Young-diagram inequalities for the SU(4) ladder with decorated rungs

For each n ∈ ℤ, the sites aₙ, bₙ and cₙ have four states (colours), P swaps two sites, and

H = Σₙ [4 [P(aₙ, aₙ₊₁) + P(cₙ, cₙ₊₁)] + P(aₙ, bₙ) + P(bₙ, cₙ)].

Bound the ground-state energy per cell, e, in exact rationals.

Bounds are rounded outwards (lower ones down, upper ones up), but values after ≈ are rounded to the nearest. The gap and percentages come from the printed bounds.

Averaged over n, let x = ⟨P(aₙ, aₙ₊₁) + P(cₙ, cₙ₊₁)⟩/2 and y = ⟨P(aₙ, bₙ) + P(bₙ, cₙ)⟩/2, so that e = 8x + 2y. A block here is two groups of sites, with one coupling inside each and one between them. The sum P(A) of all swaps in a group equals Σ(column − row) over the boxes of its Young diagram, which has at most four rows and is written by row lengths. The swaps across are P(A; B) = P(A ∪ B) − P(A) − P(B), and α⊗β → γ gives the diagrams of A, B and A ∪ B. A block's lowest level, averaged over its images under the lattice's symmetries, is a linear inequality on the means, and a linear program combines these.

Single bonds give x ≥ −1 and y ≥ −1, so e ≥ −8 − 2 = −10. Such blocks of three, four, five or six gain nothing in x and y alone.

Bring in the uncoupled p = ⟨P(aₙ, bₙ₊₁) + P(bₙ, aₙ₊₁) + P(bₙ, cₙ₊₁) + P(cₙ, bₙ₊₁)⟩/4, which must cancel in the end:
- 2P(b₁, a₂; a₁) − P(b₁, a₂) is least for [11]⊗[1] → [111], at 2(−3 + 1) − (−1) = −3, tied with [2]⊗[1] → [21], so 2x + 2y − p ≥ −3.
- P(a₁, c₁, a₂, c₂; b₁, b₂) is least for [211]⊗[2] → [2211], at −5 + 2 − 1 = −4, tied with [22]⊗[11] → [2211], [22]⊗[2] → [222] and [31]⊗[11] → [3111], so y + p ≥ −1.
Then e = (20/3)x + (2/3)(2x + 2y − p) + (2/3)(y + p) ≥ −20/3 − 2 − 2/3 = −28/3 ≈ −9.3333. An optimal point is x = −1, y = −2/3, p = −1/3.

Bring in the uncoupled q = ⟨P(aₙ, aₙ₊₂) + P(cₙ, cₙ₊₂)⟩/2, which must cancel in the end:
- 3P(a₁, b₂, a₃; a₂) − P(a₁, b₂, a₃) is least for [111]⊗[1] → [1111], at 3(−6 + 3) − (−3) = −6, tied with [21]⊗[1] → [211] and [3]⊗[1] → [31], so 6x + 3y − 2p − q ≥ −6.
- P(a₁, a₃) is ±1, so q ≥ −1.
Then e = (28/5)x + (2/5)(6x + 3y − 2p − q) + (4/5)(y + p) + (2/5)q ≥ −28/5 − 12/5 − 4/5 − 2/5 = −46/5 = −9.2. An optimal point is x = −1, y = −3/5, p = −2/5, q = −1.

All two-group blocks of up to six among seven consecutive sites (ordered a₁, b₁, c₁, a₂, …), with 10 unknowns, give e ≥ −101/11 ≈ −9.1818 from 7 inequalities, a separate certificate that is not printed. The uncoupled p and q were picked with hindsight, by trying subsets of the means in this program's certificate.

From above, take products of antisymmetrized blocks. A swap is −1 inside one, and between blocks its mean is the chance of equal colours. Periods of 1, 2, 3 and 4 cells were searched.
- Single sites, repeated every two cells: give colour 1 to a₁, c₁, b₂ and colour 2 to b₁, a₂, c₂. Then x = 0 and y = 0, so e ≤ 0.
- Pairs, repeated every four cells: antisymmetrize a₁a₂ in colours {1, 2}, c₁c₂ in colours {1, 2}, a₃a₄ in colours {3, 4} and c₃c₄ in colours {3, 4}; give colour 1 to b₃, b₄ and colour 3 to b₁, b₂. Then x = (−4×1 + 4×0)/8 = −1/2 and y = 0, so e ≤ −4.
- Up to four sites, repeated every three cells: antisymmetrize a₁a₂b₂a₃ in a singlet and c₁c₂b₃c₃ in a singlet; give colour 1 to b₁. Then x = (−4×1 + 2×1/4)/6 = −7/12 and y = (4×1/4 − 2×1)/6 = −1/6, so e ≤ −5.

Numerically, weighted clusters of 8 sites certify e ≥ −8.991 (0.7 s for the best cluster tried), and a matrix-product state of bond dimension 32 certifies e ≤ −6.329 (18 s). The gap between the rational bounds −101/11 (from all two-group blocks) and −5 is 4.18, about 47% of the best upper bound's depth below the infinite-temperature energy of 2.5.

The matrix-product state has x = −0.744, y = −0.187, p = 0.180 and q = −0.200 (uncertified).